Where Temple's bound loses for ¹A₁, ³B₂ and ¹B₂ in two electrons on charges 3/2, 3/2 and 1 (equilateral triangle, R = 2.5 bohr)

Two electrons move in the continuum around fixed point charges: X(1), X(2) and X(3) form an equilateral triangle of side R, where R = 2.5. In atomic units Ĥ = h₁ + h₂ + 1/r₁₂, with h = −∇²/2 − (3/2)/r_X(1) − (3/2)/r_X(2) − 1/r_X(3). Energies omit the Coulomb energy among the centres, 2·(3/2)/2.5 + (9/4)/2.5 = 2.1. The point group is C2v, with X(1) at (0, 1.25, −0.54), X(2) at (0, −1.25, −0.54) and X(3) at (0, 0, 1.62). In each of the sectors ¹A₁ (totally symmetric), ³B₂ (transforming like y) and ¹B₂, the levels are E₀ ≤ E₁ ≤ …, with each multiplet counted once. How is a trial function's residual spread over kinetic energy, and what does weighting it gain?

Bounds are rounded outwards (lower ones and ρ down, upper ones up), and gaps and percentages come from the printed numbers. Gaps, w and w·m are rounded up, and shares of ‖r‖² down.

Certified lower bounds on the levels of h include −2.2873 (1a₁), −1.9693 (1b₂), −1.5721 (2a₁) and −0.9239 (2b₂). Their sums bound the levels of Ĥ, as the repulsion is positive. Bazley's projection, 1/r₁₂ ≥ (Q r₁₂ Q)⁻¹ with Q spanned by the pairs of 36 orbitals, restores part of it:

sector | some low configurations without repulsion | Bazley's E₀ ≥ | Bazley's E₁ ≥
¹A₁ | (1a₁)² −4.5746, (1b₂)² −3.9386, 1a₁ 2a₁ −3.8594 | −4.0092 | −3.4353
³B₂ | 1a₁ 1b₂ −4.2566, 1b₂ 2a₁ −3.5414, 1a₁ 2b₂ −3.2112 | −3.8501 | −3.1552
¹B₂ | 1a₁ 1b₂ −4.2566, 1b₂ 2a₁ −3.5414, 1a₁ 2b₂ −3.2112 | −3.5013 | −3.1113

For a normalized ψ of K symmetrized correlated Gaussians, λ = ⟨Ĥ⟩ is an upper bound and r = (Ĥ − λ)ψ is the residual. If λ < ρ ≤ E₁, then (Ĥ − E₀)(Ĥ − ρ) ≥ 0, which gives Temple's E₀ ≥ λ − ‖r‖²/(ρ − λ). Even with half its kinetic energy, h is certified to stay above −3.6. So with T the electrons' kinetic energy and any s > 0, Ĥ + c ≥ (T + s)/2 for c = 7.2 + s/2. Dividing the product by Ĥ + c discounts the residual's short wavelengths, and gives the weighted bound E₀ ≥ λ − μ(ρ + c)/(ρ − λ) for a certified μ ≥ 2⟨r|(T + s)⁻¹|r⟩. Both norms are rounded up far enough to cover the rounding of λ.

Both norms come from m(t) = ⟨r|exp(−tT)|r⟩, in which kinetic energies above about 1/t are damped: ‖r‖² = m(0), and μ must be at least 2∫exp(−st)m(t)dt over t > 0. That integrand is convex, so trapezoids overestimate it, and any μ ≥ Σ w·m will do. The weight w is exp(−st) times the lengths of the intervals beside t, with 2/s for the unbounded one. Each sector's first table has m for several bases, and that sum for the largest, all rounded up. Its second compares some smaller bases' gaps with their error, estimated by the height δ of their λ above the best one.

¹A₁ has ρ = −3.436, s = 2 and c = 8.2:

t | m, K = 16 | m, K = 64 | m, K = 256 | w | w·m
0 | 0.772 | 0.144 | 0.0232 | 5.00×10⁻⁶ | 1.16×10⁻⁷
5×10⁻⁶ | not computed | not computed | 0.00117 | 2.00×10⁻⁵ | 2.34×10⁻⁸
2×10⁻⁵ | not computed | not computed | 0.000425 | 9.50×10⁻⁵ | 4.04×10⁻⁸
0.0001 | not computed | 0.0166 | 0.000139 | 0.000480 | 6.68×10⁻⁸
0.0005 | 0.253 | 0.00506 | 4.45×10⁻⁵ | 0.00190 | 8.46×10⁻⁸
0.002 | 0.103 | 0.00156 | 1.99×10⁻⁵ | 0.00947 | 1.89×10⁻⁷
0.01 | 0.0307 | 0.000466 | 7.24×10⁻⁶ | 0.0471 | 3.42×10⁻⁷
0.05 | 0.00612 | 0.000135 | 2.03×10⁻⁶ | 0.172 | 3.50×10⁻⁷
0.2 | 0.00133 | 2.85×10⁻⁵ | 4.20×10⁻⁷ | 0.637 | 2.68×10⁻⁷
1 | 0.000140 | 2.41×10⁻⁶ | 3.55×10⁻⁸ | 0.244 | 8.67×10⁻⁹

The sum is at most 1.49×10⁻⁶. With μ = 1.49×10⁻⁶ and λ = −3.9951756 the gap is 1.49×10⁻⁶·4.764/0.5591756 ≤ 0.0000127, against Temple's 0.0232/0.5591756 ≤ 0.0415. So E₀ ∈ [−3.9951883, −3.9951756].

K | λ | δ | ‖r‖² | μ | Temple gap/δ | weighted gap/δ
4 | −3.956 | 0.0392 | 1.89 | 0.0720 | 93 | 17
8 | −3.984 | 0.0112 | 1.25 | 0.0218 | 204 | 17
16 | −3.9929 | 0.00228 | 0.772 | 0.00523 | 608 | 20
32 | −3.99481 | 0.000366 | 0.327 | 0.000848 | 1599 | 20
64 | −3.995133 | 4.26×10⁻⁵ | 0.144 | 0.000111 | 6046 | 22

³B₂ has ρ = −3.156, s = 2 and c = 8.2:

t | m, K = 16 | m, K = 64 | m, K = 256 | w | w·m
0 | 0.508 | 0.107 | 0.0222 | 1.00×10⁻⁶ | 2.22×10⁻⁸
1×10⁻⁶ | not computed | not computed | 0.00164 | 5.00×10⁻⁶ | 8.20×10⁻⁹
5×10⁻⁶ | not computed | not computed | 0.000324 | 1.90×10⁻⁵ | 6.16×10⁻⁹
2×10⁻⁵ | not computed | 0.0134 | 0.000114 | 9.50×10⁻⁵ | 1.09×10⁻⁸
0.0001 | not computed | 0.00487 | 4.60×10⁻⁵ | 0.000480 | 2.21×10⁻⁸
0.0005 | 0.0661 | 0.00158 | 2.03×10⁻⁵ | 0.00190 | 3.86×10⁻⁸
0.002 | 0.0318 | 0.000553 | 1.01×10⁻⁵ | 0.00947 | 9.57×10⁻⁸
0.01 | 0.0143 | 0.000188 | 3.72×10⁻⁶ | 0.0471 | 1.76×10⁻⁷
0.05 | 0.00431 | 5.41×10⁻⁵ | 9.04×10⁻⁷ | 0.172 | 1.56×10⁻⁷
0.2 | 0.000953 | 1.17×10⁻⁵ | 1.47×10⁻⁷ | 0.637 | 9.37×10⁻⁸
1 | 7.09×10⁻⁵ | 6.22×10⁻⁷ | 9.51×10⁻⁹ | 0.244 | 2.33×10⁻⁹

The sum is at most 6.32×10⁻⁷. With μ = 6.32×10⁻⁷ and λ = −3.84415162 the gap is 6.32×10⁻⁷·5.044/0.68815162 ≤ 0.00000464, against Temple's 0.0222/0.68815162 ≤ 0.0323. So E₀ ∈ [−3.84415626, −3.84415162].

K | λ | δ | ‖r‖² | μ | Temple gap/δ | weighted gap/δ
4 | −3.820 | 0.0242 | 1.90 | 0.0428 | 118 | 13
8 | −3.8375 | 0.00665 | 0.886 | 0.0125 | 195 | 14
16 | −3.8428 | 0.00135 | 0.508 | 0.00273 | 548 | 15
32 | −3.84400 | 0.000152 | 0.234 | 0.000339 | 2238 | 16
64 | −3.844135 | 1.66×10⁻⁵ | 0.107 | 3.98×10⁻⁵ | 9367 | 18

¹B₂ has ρ = −3.112, s = 2 and c = 8.2:

t | m, K = 16 | m, K = 64 | m, K = 256 | w | w·m
0 | 0.754 | 0.148 | 0.0235 | 5.00×10⁻⁶ | 1.18×10⁻⁷
5×10⁻⁶ | not computed | not computed | 0.00230 | 2.00×10⁻⁵ | 4.60×10⁻⁸
2×10⁻⁵ | not computed | not computed | 0.000891 | 9.50×10⁻⁵ | 8.47×10⁻⁸
0.0001 | not computed | 0.0231 | 0.000291 | 0.000480 | 1.40×10⁻⁷
0.0005 | 0.291 | 0.00844 | 9.69×10⁻⁵ | 0.00190 | 1.85×10⁻⁷
0.002 | 0.138 | 0.00301 | 4.10×10⁻⁵ | 0.00947 | 3.89×10⁻⁷
0.01 | 0.0491 | 0.000821 | 1.32×10⁻⁵ | 0.0471 | 6.22×10⁻⁷
0.05 | 0.0106 | 0.000204 | 3.13×10⁻⁶ | 0.172 | 5.39×10⁻⁷
0.2 | 0.00221 | 4.34×10⁻⁵ | 5.29×10⁻⁷ | 0.637 | 3.37×10⁻⁷
1 | 0.000211 | 2.80×10⁻⁶ | 3.02×10⁻⁸ | 0.244 | 7.37×10⁻⁹

The sum is at most 2.47×10⁻⁶. With μ = 2.47×10⁻⁶ and λ = −3.4601651 the gap is 2.47×10⁻⁶·5.088/0.3481651 ≤ 0.0000361, against Temple's 0.0235/0.3481651 ≤ 0.0675. So E₀ ∈ [−3.4602012, −3.4601651].

K | λ | δ | ‖r‖² | μ | Temple gap/δ | weighted gap/δ
1 | −3.225 | 0.235 | 2.54 | 0.333 | 96 | 64
2 | −3.365 | 0.0952 | 2.21 | 0.125 | 92 | 26
4 | −3.417 | 0.0432 | 1.72 | 0.0708 | 131 | 27
8 | −3.440 | 0.0202 | 1.04 | 0.0322 | 157 | 25

At most 2.72 m(t) of ‖r‖² can lie at kinetic energies T < 1/t, so the rest lies higher. That share is shown for the largest basis, using a lower bound on its ‖r‖². The table also gives the factors by which the error and the two norms fall as K grows, and the enclosure's width relative to the ionization energy (the ion's ground energy, from a separate trial function, less this level's upper bound: −2.286 + 3.995 = 1.709 for ¹A₁, −2.286 + 3.844 = 1.558 for ³B₂, −2.286 + 3.460 = 1.174 for ¹B₂).

sector | share of ‖r‖² | K | δ falls by | μ by | ‖r‖² by | width | seconds for the largest basis
¹A₁ | 1 − 2.72·0.00117/0.0231 ≥ 86% at T > 200000 | 16 → 64 | 54 | 47 | 5.4 | 0.00074% | 83
³B₂ | 1 − 2.72·0.00164/0.0221 ≥ 79% at T > 1000000 | 16 → 64 | 81 | 69 | 4.7 | 0.00030% | 87
¹B₂ | 1 − 2.72·0.00230/0.0234 ≥ 73% at T > 200000 | 2 → 8 | 4.7 | 3.9 | 2.1 | 0.0031% | 81